Bottom of the lowest band, from local energies, in a square lattice with plane group p4mm

A particle in the infinite continuum has H = −∇² + V, where

V = 2 C₁ − 1.5 C₂
C₁ = cos 2x cos y + cos x cos 2y
C₂ = cos 2x cos 2y

Lengths are in units of a/2π and energies of (2πħ/a)²/2m, for a square of side a. Reciprocal vectors G = (h, j) have integer entries, and |G|² = h² + j². Bound the least energy E₀, which is measured from V's mean.

Bounds are rounded outwards (lower ones down, upper ones up). Percentages come from the printed numbers.

Term by term, V ≥ v = −(2×2 + 1.5×1) = −5.5. To improve on E₀ ≥ −5.5, write H = (∇ + ∇S)†·(∇ + ∇S) + ε, with S real and periodic. Here ε = V + ∇²S − |∇S|² is the local energy of exp(−S). The first term is nonnegative and annihilates exp(−S), so min ε ≤ E₀ ≤ max ε (Barta).

Build S from C₁ and C₂. Each symmetrized wave C below has −∇²C = tC, so its coefficient in ∇Cᵢ·∇Cⱼ is that in CᵢCⱼ times (tᵢ + tⱼ − t)/2.

wave | t | size at most
C₁ | 5 | 2
C₂ | 8 | 1
C₃ = cos x + cos y | 1 | 2
C₄ = cos x cos y | 2 | 1
C₅ = cos 2x + cos 2y | 4 | 2
C₆ = cos 3x + cos 3y | 9 | 2
C₇ = cos 3x cos y + cos x cos 3y | 10 | 2
C₈ = cos 4x + cos 4y | 16 | 2
C₉ = cos 4x cos y + cos x cos 4y | 17 | 2
C₁₀ = cos 3x cos 3y | 18 | 1
C₁₁ = cos 4x cos 2y + cos 2x cos 4y | 20 | 2
C₁₂ = cos 4x cos 3y + cos 3x cos 4y | 25 | 2
C₁₃ = cos 4x cos 4y | 32 | 1

C₁² = 1/2 + (1/2) C₄ + (1/4) C₅ + (1/2) C₇ + (1/4) C₈ + (1/2) C₁₀ + (1/4) C₁₁, so |∇C₁|² = 5/2 + 2 C₄ + (3/4) C₅ − (3/4) C₈ − 2 C₁₀ − (5/4) C₁₁
C₁C₂ = (1/4) C₃ + (1/4) C₆ + (1/4) C₉ + (1/4) C₁₂, so ∇C₁·∇C₂ = (3/2) C₃ + (1/2) C₆ − (1/2) C₉ − (3/2) C₁₂
C₂² = 1/4 + (1/4) C₈ + (1/4) C₁₃, so |∇C₂|² = 2 − 2 C₁₃

For S = s₁C₁ + s₂C₂, ε has mean −2.5 s₁² − 2 s₂², and its terms include C₁ times 2 − 5 s₁ and C₂ times −1.5 − 8 s₂.

The coefficients 0.4 and −0.1875 would make ∇²S cancel V. Tuned for a term-by-term estimate, S = 0.3 C₁ − 0.18 C₂ gives
ε = −0.2898 + 0.5 C₁ − 0.06 C₂ + 0.162 C₃ − 0.18 C₄ − 0.0675 C₅ + 0.054 C₆ + 0.0675 C₈ − 0.054 C₉ + 0.18 C₁₀ + 0.1125 C₁₁ − 0.162 C₁₂ + 0.0648 C₁₃.
The waves add up to at most 2.8438 in size, so E₀ ≥ −3.134.

Tuned for the true minimum, S = 0.41 C₁ − 0.041 C₂ gives
ε = −0.423612 − 0.05 C₁ − 1.172 C₂ + 0.05043 C₃ − 0.3362 C₄ − 0.126075 C₅ + 0.01681 C₆ + 0.126075 C₈ − 0.01681 C₉ + 0.3362 C₁₀ + 0.210125 C₁₁ − 0.05043 C₁₂ + 0.003362 C₁₃.
At (π/2, π/2), ε ≈ −1.508, and subdivision proves −1.516 ≤ ε ≤ 1.15 everywhere.

Since min ε is concave in S, it can be maximized numerically, and then proved by subdivision. The listed waves join S in order of their terms' sizes in the last ε above. The shortfall is measured from the upper end of −0.81188 ≤ E₀ ≤ −0.81187, which Ritz's method and a Schur complement give in 493 fully symmetric functions (the ground state is positive, so it has that symmetry).

waves in S | rounded coefficients of C₁, C₂ | E₀ ≥ | relative shortfall | time
C₁ and C₂ | 0.41, −0.040 | −1.516 | 87% | 37 ms
+ C₄, C₁₁ | 0.40, −0.14 | −1.285 | 58% | 44 ms
+ C₅, C₈, C₁₀ | 0.28, −0.14 | −1.085 | 34% | 70 ms
+ C₃, C₆, C₇, C₉, C₁₂, C₁₃ | 0.38, −0.099 | −0.943 | 16% | 0.2 s
+ 13 more from the previous row's ε | 0.33, −0.10 | −0.8164 | 0.56% | 1.1 s

The dual of the first row minimizes the energy over densities subject only to the uncertainty relation ⟨−∇²⟩ ≥ (25/4) ⟨C₁⟩²/⟨5/2 + 2 C₄ + (3/4) C₅ − (3/4) C₈ − 2 C₁₀ − (5/4) C₁₁⟩ and those for other mixtures of C₁ and C₂. These means are uncertified:

mean of | relaxed density | ground state
C₁ | −0.95 | −0.91
C₂ | 0.43 | 0.33
−∇² | 1.0 | 1.5

Second-order perturbation theory gives −2²×(1/2)/5 − 1.5²×(1/4)/8 ≈ −0.4703, which is provably too high, by about 42% of |E₀|.